Temple's bound with a proved gap for a 16-site piece of the square lattice in the Hubbard model

The sites, with one orbital each, lie on a square grid:

 1   2   3
     4   5   6   7   8   9
        10      11  12  13
        14  15  16

The 19 nearest-neighbour bonds are 1–2–3, 4–5–6–7–8–9, 11–12–13, 14–15–16, 2–4, 3–5, 5–10, 7–11, 8–12, 9–13, 10–14 and 11–16. The Hamiltonian is H = −t Σ hᵢⱼ + U Σ nᵢ↑nᵢ↓, where hᵢⱼ = Σσ (c†ᵢσ cⱼσ + h.c.) hops along a bond. Here t = 1 and U = 8, so energies are in units of t.

With four electrons and total spin 0, this finite lattice model has 5,440 multiplets, with energies E₀ ≤ E₁ ≤ …. We bound E₀ from both sides, using only products of the Hamiltonian with vectors.

Bounds are rounded outwards: lower ones (including Temple's ρ) down, and upper ones (the mean energies) up. Differences and percentages come from the printed numbers.

Temple's inequality says that a state with mean energy m and variance σ² gives E₀ ≥ m − σ²/(ρ − m), provided that m < ρ ≤ E₁. It follows from ⟨(H − E₀)(H − ρ)⟩ ≥ 0. A Ritz value for E₁ is an upper bound, so it can't serve as ρ. But the repulsion is positive, so no level Eⱼ falls as U grows, and at U = 0 all are known. The one-electron levels are ±2.6034, ±2.3573, ±1.7056, ±1.3223, ±1.2647, ±0.5616, ±0.3051 and 0 (twice). Listing their occupations from the lowest up, the free singlets begin:

level | occupations | energy
E₀ | 22 | −9.9214
E₁ | 211 | −9.2697
E₂ | 121 | −9.0236
E₃ | 2101 | −8.8864
E₄ | 21001 | −8.8288
E₅ | 1201 | −8.6403

The free E₁ gives ρ = −9.270, but at U = 8 the best trial state has m = −8.871118, which is above it. So start from E₅ ≥ −8.641 and raise U in steps, with the start and the steps planned from the numerical low spectrum up to the final U. Eⱼ ≥ x means that at most j levels lie below x, so finding i of them in a window under x leaves at most j − i below the window, there and at all larger U. Residuals verify each value to 10⁻⁴ (0.07 s in all, without the planning).

U | known | eigenvalues found below that | conclusion
0.6 | E₅ ≥ −8.641 | −8.6495, −8.7097 | E₃ ≥ −8.710
1.5 | E₃ ≥ −8.710 | −8.7143 | E₂ ≥ −8.715
4.1 | E₂ ≥ −8.715 | −8.7196 | E₁ ≥ −8.720

So ρ = −8.720 is valid at U = 8, whereas such a chain from E₃ or E₄ is estimated to end near −8.91 or −8.86. The trial states are Lanczos vectors grown from the free ground singlet, which has Σ⟨nᵢ↑nᵢ↓⟩ = 0.00081 + 0.02622 + 2×0.02494 + 0.09486 + 0.00810 + 0.02720 + 0.04286 + 0.00818 + 0.00708 + 0.02912 + 0.04575 + 0.00850 + 0.00050 + 0.00014 + 0.00149 = 0.35069, and so m ≈ −9.9214 + 8×0.35069. The tridiagonal matrix begins with −7.12, 4.00, 10.69, 3.19, 4.27 on its diagonal and 4.28, 4.96, 9.08, 4.69 beside it. Lehmann's bound is Temple's for the vector of the same Krylov space that makes it highest. Widths are shares of the 1.76 that m gains in all.

Lanczos steps | m ≥ E₀ | σ² | ρ − m | Temple | width | Lehmann | width
0 | −7.116 | 18.3 | −1.604 | no bound | – | no bound | –
1 | −8.572 | 2.56 | −0.148 | no bound | – | no bound | –
2 | −8.715 | 0.656 | −0.005 | no bound | – | no bound | –
3 | −8.803 | 0.254 | 0.083 | −11.9 | 176% | −11.07 | 129%
4 | −8.828 | 0.134 | 0.108 | −10.07 | 71% | −9.57 | 42%
6 | −8.856 | 0.0342 | 0.136 | −9.11 | 14% | −8.99 | 7.6%
8 | −8.8636 | 0.0171 | 0.1436 | −8.99 | 7.2% | −8.907 | 2.5%
10 | −8.8678 | 0.00777 | 0.1478 | −8.921 | 3.0% | −8.886 | 1.0%
12 | −8.86978 | 0.00378 | 0.14978 | −8.896 | 1.5% | −8.8775 | 0.44%
15 | −8.87067 | 0.000917 | 0.15067 | −8.8768 | 0.35% | −8.8728 | 0.12%
20 | −8.87105 | 0.000226 | 0.15105 | −8.8726 | 0.088% | −8.87139 | 0.019%
25 | −8.871118 | 0.0000137 | 0.151118 | −8.871209 | 0.0052% | −8.871153 | 0.0020%

Taking E₀ ≈ −8.871118, after eight steps the upper bound is off by 0.0075 and Temple's by 0.12. The inequality allows the admixed states to sit at ρ, 0.151 above E₀, while their typical excitation energy σ²/(m − E₀) is 0.0171/0.0075 ≈ 2.3. The numerical E₁ ≈ −8.541 in place of ρ would narrow Temple's last bracket by a factor of 2.18. Temple's last bound is −8.871209, and Lehmann's best gives −8.871153 ≤ E₀ ≤ −8.871118. This singlet is nondegenerate, with the next at least 0.151118 higher.